Thermal correlation of the spin-½ transverse-field Ising ferromagnet on the comb at T = 4

The infinite comb has sites A and B in each cell (x). The bonds are A–A(1), A–B and their translates, where a bare letter means cell 0. Each site has Pauli matrices X, Y, Z, and H is the sum of −XᵢXⱼ over bonds and −(1/2) Zᵢ over sites. Bound ⟨X₁X₂⟩, where spin 1 is on A and spin 2 is on A(1), in any equilibrium state at temperature T = 4 that has all of H's symmetries.

Bounds are rounded outwards (lower ones down, upper ones up), unless marked "about". Gaps come from the printed numbers.

In equilibrium no local operator a can lower the free energy, which gives the energy–entropy balance ⟨a†[H,a]⟩/T ≥ ⟨a†a⟩ ln(⟨a†a⟩/⟨aa†⟩). The right side is convex, and so at least its tangent (1 + t)⟨a†a⟩ − c⟨aa†⟩ whenever c ≥ eᵗ.

Number the nearby sites 3 = A(−1), 4 = B, 5 = A(2), 6 = B(1). Then [H, X₁] = −iY₁ and [H, Z₁] = 2iY₁X₂ + 2iY₁X₃ + 2iY₁X₄, and so on. Symmetry, with complex conjugation, reduces the averages needed below to m₁ = ⟨X₁X₂⟩, m₂ = ⟨Y₁Y₂⟩, m₃ = ⟨Z₁Z₂⟩, m₄ = ⟨X₁X₄⟩, m₅ = ⟨X₂X₃⟩, m₆ = ⟨X₂X₄⟩, m₇ = ⟨Z₁⟩, m₈ = ⟨Z₁X₂X₃⟩ and m₉ = ⟨Z₁X₂X₄⟩. Each inequality is scaled to whole numbers.

For a lower bound:
a = X₁X₂ + Y₁Y₂ − Z₁Z₂ has ⟨a†a⟩ = 3 + 2m₁ + 2m₂ − 2m₃, ⟨aa†⟩ = 3 + 2m₁ + 2m₂ − 2m₃ and ⟨a†[H,a]⟩ = 8m₁ + 8m₄ + 8m₅ + 8m₆, and with t = 0, c = 1 gives m₁ + m₄ + m₅ + m₆ ≥ 0.
a = Z₂ − iX₁Y₂ has ⟨a†a⟩ = 2 − 2m₁, ⟨aa†⟩ = 2 + 2m₁ and ⟨a†[H,a]⟩ = −4 + 8m₁ + 4m₄ − 4m₅ − 4m₆ + 2m₇, and with t = 1/4, c = 9/7 gives −13 + 99m₁ + 14m₄ − 14m₅ − 14m₆ + 7m₇ ≥ 0.
a = X₂ − iY₂ + X₁Z₂ has ⟨a†a⟩ = 3 − 2m₁ + 2m₇, ⟨aa†⟩ = 3 + 2m₁ − 2m₇ and ⟨a†[H,a]⟩ = −2 + 7m₁ − m₂ + 4m₄ − 4m₅ − 4m₆ + m₇ − 2m₈ − 2m₉, and with t = 1/4, c = 9/7 gives −11 + 191m₁ − 7m₂ + 28m₄ − 28m₅ − 28m₆ − 135m₇ − 14m₈ − 14m₉ ≥ 0.
Added with weights 263, 17, 1, these make −232 + 2137m₁ − 7m₂ + 529m₄ − 3m₅ − 3m₆ − 16m₇ − 14m₈ − 14m₉ ≥ 0. As no m exceeds 1 in size, m₁ ≥ −354/2137, about −0.166.

For an upper bound:
a = X₂ − iY₂ − X₁Z₂ has ⟨a†a⟩ = 3 + 2m₁ + 2m₇, ⟨aa†⟩ = 3 − 2m₁ − 2m₇ and ⟨a†[H,a]⟩ = 6 + 9m₁ + m₂ + 4m₄ + 4m₅ + 4m₆ + 5m₇ + 2m₈ + 2m₉, and with t = 3/2, c = 9/2 gives 30 − 47m₁ + m₂ + 4m₄ + 4m₅ + 4m₆ − 51m₇ + 2m₈ + 2m₉ ≥ 0.
a = −iY₂ − X₁Z₂ − iY₁ − Z₁X₂ has ⟨a†a⟩ = 4 + 4m₁ + 4m₂ − 4m₃, ⟨aa†⟩ = 4 − 4m₁ + 4m₂ + 4m₃ and ⟨a†[H,a]⟩ = 8 + 16m₁ + 8m₂ − 8m₃ + 8m₄ + 8m₅ + 8m₆, and with t = 3/2, c = 9/2 gives 5 − 12m₁ + 5m₂ + 13m₃ + m₄ + m₅ + m₆ ≥ 0.
a = −iY₂ − X₁Z₂ + iY₁ + Z₁X₂ has ⟨a†a⟩ = 4 + 4m₁ − 4m₂ + 4m₃, ⟨aa†⟩ = 4 − 4m₁ − 4m₂ − 4m₃ and ⟨a†[H,a]⟩ = 8 + 16m₁ − 8m₂ + 8m₃ + 8m₄ + 8m₅ + 8m₆ + 8m₇, and with t = 3/2, c = 9/2 gives 5 − 12m₁ − 5m₂ − 13m₃ + m₄ + m₅ + m₆ + m₇ ≥ 0.
The positive operator (1 − X₂X₄)(1 − X₁X₄) gives 1 + m₁ − m₄ − m₆ ≥ 0.
Added with weights 1, 43, 43, 89, these make 549 − 990m₁ + m₂ + m₄ + 90m₅ + m₆ − 8m₇ + 2m₈ + 2m₉ ≥ 0. As no m exceeds 1 in size, m₁ ≤ 109/165, about 0.661.

Imposing this for every a on k connected sites, at 12 equally spaced t up to ±1.1, with stationarity and positive density matrices on k + 1 sites, is a semidefinite program. Gaps are relative to a 14-site cluster's uncertified 0.24.
k | shapes of k sites | unknown averages | m₁ ≥ | m₁ ≤ | gap | time
1 | 2 | 8 | −0.499 | 0.999 | 624% | 0.3 s
2 | 2 | 26 | 0.068 | 0.460 | 163% | 0.2 s
3 | 2 | 134 | 0.165 | 0.333 | 70% | 2 s

At k = 3, the range is [−0.972, 0.972] without the balance inequalities, [0.158, 0.664] with only the negative t, [0.136, 0.334] with only the positive t, and [0.164, 0.346] with four t up to ±0.9. Leaving out stationarity gives [0.162, 0.340]. At other temperatures, with the t spaced to suit, it is [0.058, 0.067] at T = 16, [0.107, 0.144] at T = 8, [0.177, 0.714] at T = 2 and [0.142, 0.940] at T = 1.